He⁺ in a hard sphere with a field gradient, a trigonal field and a magnetic field

In atomic units and without spin, H = ½(p + A)² − 2/r − 0.4(2z² − x² − y²) + 0.5(x³ − 3xy²), with A = (−y, x, 0), in the continuum ball r < 2, with ψ = 0 at its wall. Enclose E, the lowest level with L_z ≡ 2 mod 3 and odd parity in z. Levels are counted within that sector.

Bounds are rounded outwards (lower ones and floors down, upper ones up). Gaps come from the printed numbers.

Split off U = −0.4(2z² − x² − y²) + 0.5(x³ − 3xy²) + 0.5(x² + y²), which is at least −3.2 − 4 = −7.2 in the ball. The rest, including L_z, separates, and local energies bound its first levels:
level | orbital (m) | at least | with U = −7.2
1 | 3d (−1) | 1.485 | −5.715
2 | 6h (−4) | 5.547 | −1.653
3 | 5g (−1) | 5.919 | −1.281
4 | 4f (2) | 6.572 | −0.628
5 | 4d (−1) | 7.273 | 0.073
6 | 7i (−1) | 11.462 | 4.262
7 | 6h (2) | 11.547 | 4.347
8 | 8k (−4) | 11.665 | 4.465
9 | 9l (−7) | 12.155 | 4.955
10 | 5f (2) | 13.689 | 6.489
11 | 6g (−1) | 14.374 | 7.174
12 | 7h (−4) | 15.352 | 8.152

Try f = r²(2 − r)Y(2, −1), where Y(ℓ, m) are normalized spherical harmonics with Condon–Shortley signs.
  (2z² − x² − y²)Y(2, −1) = r²[(2/7)Y(2, −1) + (2√6/7)Y(4, −1)], and ⟨r²⟩ = 112/55.
  (x³ − 3xy²)Y(2, −1) = r³[(2√7/21)Y(3, 2) − (2√77/231)Y(5, 2) + (4√231/231)Y(5, −4)], and ⟨r³⟩ = 168/55.
  (x² + y²)Y(2, −1) = r²[(4/7)Y(2, −1) − (2√6/21)Y(4, −1)], and ⟨r²⟩ = 112/55.
With ⟨½p²⟩ = 9/2 and ⟨1/r⟩ = 3/4, E ≤ 4.5 − 1.5 − 1 − 64/275 + 32/55 ≤ 2.350, and the variance is 10.86. Temple's bound E ≥ ⟨H⟩ − variance/(ρ − ⟨H⟩) needs a floor ρ under level 2 but above ⟨H⟩, and −1.653 is too low.

To raise it, replace U by sU − 7.2(1 − s), so that every level rises with s. A floor ρ for one level then stays valid at larger s. There, each negative root of (H − ρ)v = μ(H − ρ)²v in a basis gives a floor ρ + 1/μ for one of the levels below (Lehmann). With 225 polynomials, and each s chosen beforehand from their Ritz values:
s | floor used | new floors, from level 1 | seconds, given the matrices
0.1 | 8.152 for level 12 | −4.968, −0.827, −0.542, 0.154, 0.821, 4.982, 5.108, 5.259, 5.833, 7.261, 7.906 | 0.02
0.15 | 7.906 for level 11 | −4.596, −0.420, −0.171, 0.544, 1.196, 5.336, 5.490, 5.658, 6.272, 7.647 | 0.02
0.25 | 7.647 for level 10 | −3.854, 0.375, 0.585, 1.321, 1.951, 6.038, 6.252, 6.456, 7.150 | 0.02
0.3 | 7.150 for level 9 | −3.484, 0.760, 0.971, 1.709, 2.330, 6.388, 6.632, 6.855 | 0.01
0.8 | 6.388 for level 6 | 0.176, 4.372, 4.965, 5.526, 6.199 | 0.01
0.85 | 6.199 for level 5 | 0.538, 4.724, 5.362, 5.903 | 0.01
0.9 | 5.903 for level 4 | 0.900, 5.076, 5.757 | 0.01
0.95 | 5.757 for level 3 | 1.261, 5.427 | 0.01
With ρ = 5.427 as the floor for level 2, the single function f gives about 2.3491 − 10.86/3.078, so E ≥ −1.2. Three orthogonal functions, each normalized, do better:
function | row of H | row of H² | coefficient
r²(2 − r)Y(2, −1) | 2.349, 2.117, −0.860 | 16.378, 49.650, −10.435 | 30
r²(2 − r)(r − 7/5)Y(2, −1) | 2.117, 9.524, −0.533 | 49.650, 204.103, −15.661 | −7
r⁴(2 − r)Y(4, −1) | −0.860, −0.533, 7.659 | −10.435, −15.661, 117.603 | 1
That mixture has ⟨H⟩ ≈ 1655.157/950 ≈ 1.742, ⟨H²⟩ ≈ 3599.004/950 ≈ 3.788 and variance 0.753, so 1.53 ≤ E ≤ 1.75.

Lehmann's lower bound is Temple's for the best mixture. Here it and Ritz's upper bound use polynomials in r, x, y and z that vanish at the wall, and Δ ≈ 4.16 is the distance to level 2.
degree | functions | Lehmann from 5.427 | Ritz | gap/Δ | seconds, given the matrices
3 | 1 | −1.2 | 2.4 | 0.87 | 0.003
4 | 3 | 1.54 | 1.76 | 0.053 | 0.003
5 | 6 | 1.586 | 1.674 | 0.021 | 0.003
6 | 11 | 1.611 | 1.632 | 0.0050 | 0.003
7 | 18 | 1.6177 | 1.6234 | 0.0014 | 0.003
9 | 39 | 1.62152 | 1.62192 | 9.6e-5 | 0.004
11 | 72 | 1.6218431 | 1.6218520 | 2.1e-6 | 0.006
13 | 120 | 1.62185080 | 1.62185107 | 6.5e-8 | 0.01
The first floor, −1.653, is below E itself.

The best function has ⟨2z² − x² − y²⟩ ≈ 0.861 (f has 0.582), ⟨x³ − 3xy²⟩ ≈ −0.124 (f has 0) and ⟨x² + y²⟩ ≈ 0.822 (f has 1.16), and its largest weights are 0.9708 on Y(2, −1), 0.0231 on Y(4, −1), 0.0034 on Y(5, −4), 0.0024 on Y(3, 2) and 2.2e-4 on Y(6, −1) (uncertified).

Scaling the applied fields:
factor | steps in s | level 2's floor before | after | lower | upper
0.1 | 1 | 4.052 | 4.777 | 2.37002 | 2.37003
0.3 | 2 | 3.012 | 5.218 | 2.16021 | 2.16022
0.7 | 5 | 0.932 | 6.015 | 1.81917 | 1.81918
1 | 8 | −1.653 | 5.427 | 1.62185 | 1.62186
Factor 1.3 was skipped, as level 2's floor would lie barely above E.